Particular solutions in a notched heptagon

The vertices are A(0, 0), B(5, 0), C(3, 2), D(7, 5), E(8, 8), F(2, 7) and G(0, 3), anticlockwise. Enclose the lowest eigenvalues of the continuum −∇² with hard walls.

Bounds are rounded outwards (lower ones down, upper ones up), and the relative error ε is rounded up.

In polar coordinates about a corner, with θ = 0 on the next side and continuous across the polygon, write [ν] = J_ν(0.888r) sin νθ. If ν is a multiple of 180°/angle, this vanishes on both adjacent sides. The sum u of the terms below solves −∇²u = 0.888²u exactly, and is fitted to be small on the walls. Every fit starts from an accurate finite-element estimate of the level.

corner | angle | terms | r, θ at (3.5, 5) | value there
A | 90° | 0.48[2] | 6.103, 55.0° | −0.0419
B | 45° | −0.47[4] | 5.220, −28.3° | 0.1568
C | 278.13° | 0.75[0.647] + 0.89[1.294] − 0.14[1.942] + 0.25[2.589] + 0.21[3.236] − 0.83[3.883] | 3.041, 43.7° | 0.5009
D | 145.30° | 0.04[1.239] + 1.01[2.478] − 0.62[3.716] | 3.500, 108.4° | −0.5034
E | 62.10° | 0.61[2.898] | 5.408, 24.2° | 0.2190
F | 126.03° | 1.23[1.428] − 1[2.857] | 2.500, 63.4° | 0.6536
G | 153.43° | 0.83[1.173] + 0.56[2.346] + 0.62[3.519] | 4.031, 119.7° | 0.0123

side | u at its midpoint, corner by corner | proved bound on its size along the side
AB | −0.258 + 0.100 − 0.101 − 0.261 + 0.517 = −0.003 | 0.022
BC | 0.0983 + 0.4512 − 0.0751 − 0.4891 + 0.0015 = −0.0132 | 0.019
CD | −0.0419 + 0.1623 + 0.2330 − 0.3431 = 0.0103 | 0.014
DE | 0.049 − 0.155 − 0.199 + 0.163 + 0.143 = 0.001 | 0.040
EF | −0.050 − 0.395 + 0.315 + 0.109 = −0.021 | 0.026
FG | 0.039 + 0.078 + 0.263 − 0.310 − 0.056 = 0.014 | 0.024
GA | −0.157 + 0.294 + 0.090 − 0.072 − 0.144 = 0.011 | 0.023

On the disc of radius 2.1 about (3.5, 5), the angular mean of u is 0.997 J₀(0.888r), whose square integrates to 0.997²π×2.1²(J₀² + J₁²), with J₀ = 0.302 and J₁ = 0.582 at the rim. So ‖u‖ ≥ 2.43. Then ε = (wall maximum)√area/‖u‖ ≤ 0.040√36.5/2.43 ≤ 0.10, and Moler–Payne puts a level between 0.888²/(1 ± ε), in [0.716, 0.877]. It is λ₁, since finite elements prove λ₂ ≥ 1.24. Longer sums, with the wavenumber refitted, give:

terms | relative error ε | lower | upper | time
24 | 0.0097 | 0.787 | 0.803 | 0.4 s
32 | 0.0022 | 0.7930 | 0.7966 | 0.4 s
40 | 0.00055 | 0.79438 | 0.79526 | 0.4 s
48 | 0.00011 | 0.79473 | 0.79491 | 0.6 s

With one corner left out and all 40 terms placed at the others, ε is 0.55 without C (ν = 0.647), 0.033 without F (ν = 1.428), 0.023 without D (ν = 1.239), 0.022 without G (ν = 1.173), 0.00053 without B (ν = 4), 0.00033 without A (ν = 2) and 0.00030 without E (ν = 2.898).

Higher levels are enclosed in the same way, and numbered by finite-element bounds on their neighbours.

level | the one before ≤ | the next ≥ | ε, 48 terms | enclosure
2 | 0.795 | 1.74 | 0.00028 | 1.26510 to 1.26582
3 | 1.27 | 2.39 | 0.00026 | 1.76455 to 1.76548
4 | 1.77 | 2.65 | 0.00036 | 2.4281 to 2.4300